Cutting a C₁₃H₁₃ radical with one hexagon into fragments: lower bounds in the Hubbard model

The molecule is C₁₃H₁₃, with the SMILES [CH2]C(=C)C1=CC(=C)C=CC1=CC=C. Its 13 carbons, numbered in that order, have one π orbital each, and the 13 bonds are 1–2–3, 4–5–6–7, 8–9–10–11–12–13, 2–4, 4–10 and 6–8. The Hamiltonian is H = −t Σ hᵢⱼ + U Σ nᵢ↑nᵢ↓, where hᵢⱼ = Σσ (c†ᵢσ cⱼσ + h.c.) hops along a bond. Here t = 1 and U = 2, so energies are in units of t.

We bound E₀, the lowest energy of this finite lattice model with 13 π electrons, using interacting pieces of at most six atoms.

Bounds are rounded outwards (lower ones down, upper ones up), unless marked “about”. Gaps and percentages come from the printed numbers.

From above, the best determinant found gives −9.778 and a matrix-product state of bond dimension 200 gives E₀ ≤ −10.523, with a hopping energy of −14.7. For a lower bound, put xᵢ = nᵢ − 1 and qᵢ = xᵢ²/2. Since Σxᵢ = 0, the on-site terms equal 2Σqᵢ. If H is cut into pieces, E₀ is at least the sum of their lowest eigenvalues, each taken over all electron numbers N and spins S (Anderson's bound).

Start with the bonds. Each term is shared equally among those of the 13 pieces that contain it. Like pieces share a row.

piece | how many | N, S | energy ≥
−h₁₂ + 2q₁ + (2/3)q₂ | 3 | 2, 0 | −1.44152
−h₂₄ + (2/3)(q₂ + q₄) | 2 | 2, 0 | −1.69426
−h₄₅ + (2/3)q₄ + q₅ | 5 | 2, 0 | −1.62628
−h₈₉ + q₈ + q₉ | 2 | 2, 0 | −1.56156
−h₁₂,₁₃ + q₁₂ + 2q₁₃ | 1 | 2, 0 | −1.38601

So E₀ ≥ −3×1.44152 − 2×1.69426 − 5×1.62628 − 2×1.56156 − 1.38601 = −20.35361. The pieces' ground states disagree: ⟨q₂⟩ is 0.171 in {1, 2} but 0.209 in {2, 4} (the symmetry-averaged trial state has 0.184). Moving a little of a term to the piece where it contributes the higher energy raises the sum.

The next table tunes the shares, then adds a free-electron piece that spans the whole graph (its minimum is −Σ|one-electron levels|), and then lets overlapping pieces trade terms Sᵢ·Sⱼ, xᵢxⱼ and longer hops that cancel in the sum. A piece that lies inside a larger one is dropped. A linking piece is a bond that those rings miss, with its neighbours if that makes at most six.

pieces | how many | atoms in each | equal | tuned | free piece | trades | gap/hopping energy | seconds
bonds | 13 | 2 | −20.354 | −20.301 | −13.980 | −13.980 | 24% | 2.1
stars (an atom and its neighbours) | 9 | 3–4 | −12.577 | −11.519 | −11.512 | −11.464 | 6.4% | 3.6
connected triples | 17 | 3 | −14.064 | −13.287 | −12.360 | −12.326 | 12% | 5.2
hexagons with linking pieces | 5 | 4–6 | −12.249 | −11.266 | −11.266 | −11.045 | 3.6% | 13
connected sets of four | 24 | 4 | −14.387 | −11.404 | −11.399 | −11.141 | 4.2% | 19
bonds with all their neighbours | 9 | 4–6 | −12.763 | −11.250 | −11.247 | −10.906 | 2.6% | 20

For the bonds with all their neighbours, the three steps remove 68%, 0.1% and 15% of the equal shares' gap. Without the free piece, the tuned bonds do worse than simply dropping U, which gives about −15.71.

Here is a whole certificate on the bonds with all their neighbours, with the shares from the column “tuned” rounded. Three pieces are left with no terms. A piece's slack is its mean in the trial state less its bound.

piece | copies | N, S | energy ≥ | slack
−(h₁₂ + h₂₃) − 0.9h₂₄ − 0.5h₄₅ − 0.3h₄,₁₀ + 2(q₁ + q₂ + q₃) + 1.6q₄ + 0.3q₅ − 0.1q₁₀ | 1 | 5, 1/2 or 7, 1/2 | −2.993 | 0.112
−0.1(h₂₄ + h₉,₁₀ + h₁₀,₁₁) − 0.2(h₄₅ + h₄,₁₀) + 0.4q₄ + 0.2q₅ + 0.3q₁₀ | 1 | tie, 5 to 7 electrons | −0.635 | 0.063
−0.3(h₄₅ + h₆₈) − 0.7h₅₆ − 0.6h₆₇ + 0.1q₄ + 1.6q₅ + 1.1(q₆ + q₇) − 0.1q₈ | 1 | 4, 0 or 6, 0 | −1.629 | 0.128
−0.5(h₄,₁₀ + h₈₉) − 0.9h₉,₁₀ − 0.7h₁₀,₁₁ − 0.1q₄ + 0.4q₈ + 1.7q₉ + 2.1q₁₀ + 0.5q₁₁ | 1 | 5, 1/2 | −2.279 | 0.231
−0.3h₅₆ − 0.4h₆₇ − 0.7h₆₈ − 0.5h₈₉ − 0.1q₅ + 0.9(q₆ + q₇) + 1.7q₈ + 0.3q₉ | 1 | 5, 1/2 | −1.699 | 0.138
−0.2h₁₀,₁₁ − (h₁₁,₁₂ + h₁₂,₁₃) − 0.3q₁₀ + 1.5q₁₁ + 2(q₁₂ + q₁₃) | 1 | 3, 1/2 or 5, 1/2 | −2.070 | 0.108

So E₀ ≥ −2.993 − 0.635 − 1.629 − 2.279 − 1.699 − 2.070 = −11.305. The slacks add up to 0.780, which is this certificate's gap up to rounding, and 30% of that lies in the piece on {4, 8, 9, 10, 11}. The best entry in the table of all the cuts gives −10.906 ≤ E₀ ≤ −10.523.